The Lipkin–Meshkov–Glick model with 8 fermions: bounds from sums of squares

Eight fermions occupy two 8-fold levels a distance 12 apart, in the multiplet of largest quasi-spin. They have the pair-scattering term −(S₊² + S₋²)/2, an exchange term −0.5 (S_x² + S_y²) and a one-body mixing −0.4 S_x. On the 9 states of S = 4, with [S_x, S_y] = iS_z,
H = −1.5 S_x² + 0.5 S_y² − 0.4 S_x + 12 S_z.
Bound the lowest eigenvalue E.

Bounds are rounded outwards (lower ones down, upper ones up). Gaps come from the printed numbers, unless stated otherwise.

A coherent state along the unit vector n has ⟨S_x²⟩ = 14 n_x² + 2, so ⟨H⟩ = −21 n_x² + 7 n_y² − 1.6 n_x + 48 n_z − 2. At n = (0.22, 0, −√0.9516), E ≤ −50.19. At the unrounded minimum the curvatures of ⟨H⟩/S are 2.321 and 15.81, so harmonic fluctuations would lower its −50.192 by (√15.81 − √2.321)²/4, to −51.696 (uncertified). With m the projection on the unrounded best n, the states m = 3 and 2 lie 9.06 and 18.9 above m = 4, and |⟨4|H|2⟩| ≈ 5.10. Mixing m ≥ 2 gives E ≤ −51.487 and m ≥ 0 gives E ≤ −51.680.

Berezin–Lieb. H is an integral over coherent-state projectors, which resolve the identity, of a function found by S_x → 5 n_x and S_x² → 5·5.5 n_x² − 2.5. So E is at least that function's minimum on the sphere. The function is −41.25 n_x² + 13.75 n_y² − 2 n_x + 60 n_z + 2.5. Adding 42.625 (n² − 1) and completing squares, E ≥ 2.5 − 42.625 − 1²/1.375 − 30²/42.625 ≥ −61.97.

Real squares. Adding 1.58 times the Casimir S_x² + S_y² + S_z² = 20 gives H + 31.6 = 0.08 S_x² + 2.08 S_y² + 1.58 S_z² − 0.4 S_x + 12 S_z. Completing each square, E ≥ −31.6 − 0.2²/0.08 − 6²/1.58 ≥ −54.89. Equality would need the sharp values S_x = 2.5, S_y = 0 and S_z ≈ −3.80, against ΔS_x ΔS_y ≥ |⟨S_z⟩|/2 ≈ 1.9.

Complex squares are positive too, and bring in the commutators:
A = 0.13 S_x − 0.51 iS_y − 0.02, A†A = 0.0169 S_x² + 0.2601 S_y² − 0.0052 S_x + 0.0663 S_z + 0.0004,
B = 1.63 S_z − 0.36 iS_y + 5.745, B†B = 0.1296 S_y² + 2.6569 S_z² − 0.5868 S_x + 18.7287 S_z + 33.005025.
With 1.63 times the Casimir,
H + 32.6 = 0.13 S_x² + 2.13 S_y² + 1.63 S_z² − 0.4 S_x + 12 S_z = A†A/0.13 + B†B/1.63 + r S_y² − 0.02²/0.13 − 5.745²/1.63,
where r = 2.13 − 0.51²/0.13 − 0.36²/1.63 ≈ 0.050 > 0. So E ≥ −32.6 − 0.02²/0.13 − 5.745²/1.63 ≥ −52.86.

Diagonalization gives E ≤ −51.70558, which is about 1.51 below the best coherent state's −50.192. Gaps are shares of that 1.51. The ground state's unrounded moments give ⟨A†A/0.13⟩ ≈ 0.41, ⟨B†B/1.63⟩ ≈ 0.69 and ⟨r S_y²⟩ ≈ 0.045. The best sums of squares of polynomials of degree d in the spin give these bounds, beside the (uncertified) moments of their dual solutions. Each row has its own certificate, which isn't printed, so d = 1 can beat the rounded squares above.
d | operators | E ≥ | gap | ⟨S_x²⟩ | ⟨S_y²⟩ | ⟨S_z²⟩ | ⟨S_x⟩ | ⟨S_z⟩ | time
1 | 4 | −52.82909 | 74% | 7.09 | 0.44 | 12.46 | 0.19 | −3.53 | 20 ms
2 | 9 | −51.70582 | 0.016% | 4.32 | 0.90 | 14.78 | 0.47 | −3.79 | 40 ms
3 | 16 | −51.70559 | 0.00066% | 4.32 | 0.90 | 14.78 | 0.47 | −3.79 | 0.1 s
exact | – | −51.70559 | – | 4.32 | 0.90 | 14.78 | 0.47 | −3.79 | –

For other spins, with the linear terms multiplied by S/4, the energy, that scale and each method's gap are below. The row S = 4 uses the figures above, and the others unrounded ones.
S | E ≤ | scale | Berezin–Lieb | real squares | d = 1 | d = 2
2 | −13.59 | 0.569 | 1106% | 298% | 137% | ≤0.01%
4 | −51.70 | 1.51 | 680% | 211% | 74% | 0.016%
8 | −200.59 | 3.42 | 532% | 182% | 43% | 0.026%
16 | −788.84 | 6.88 | 501% | 184% | 19% | 0.014%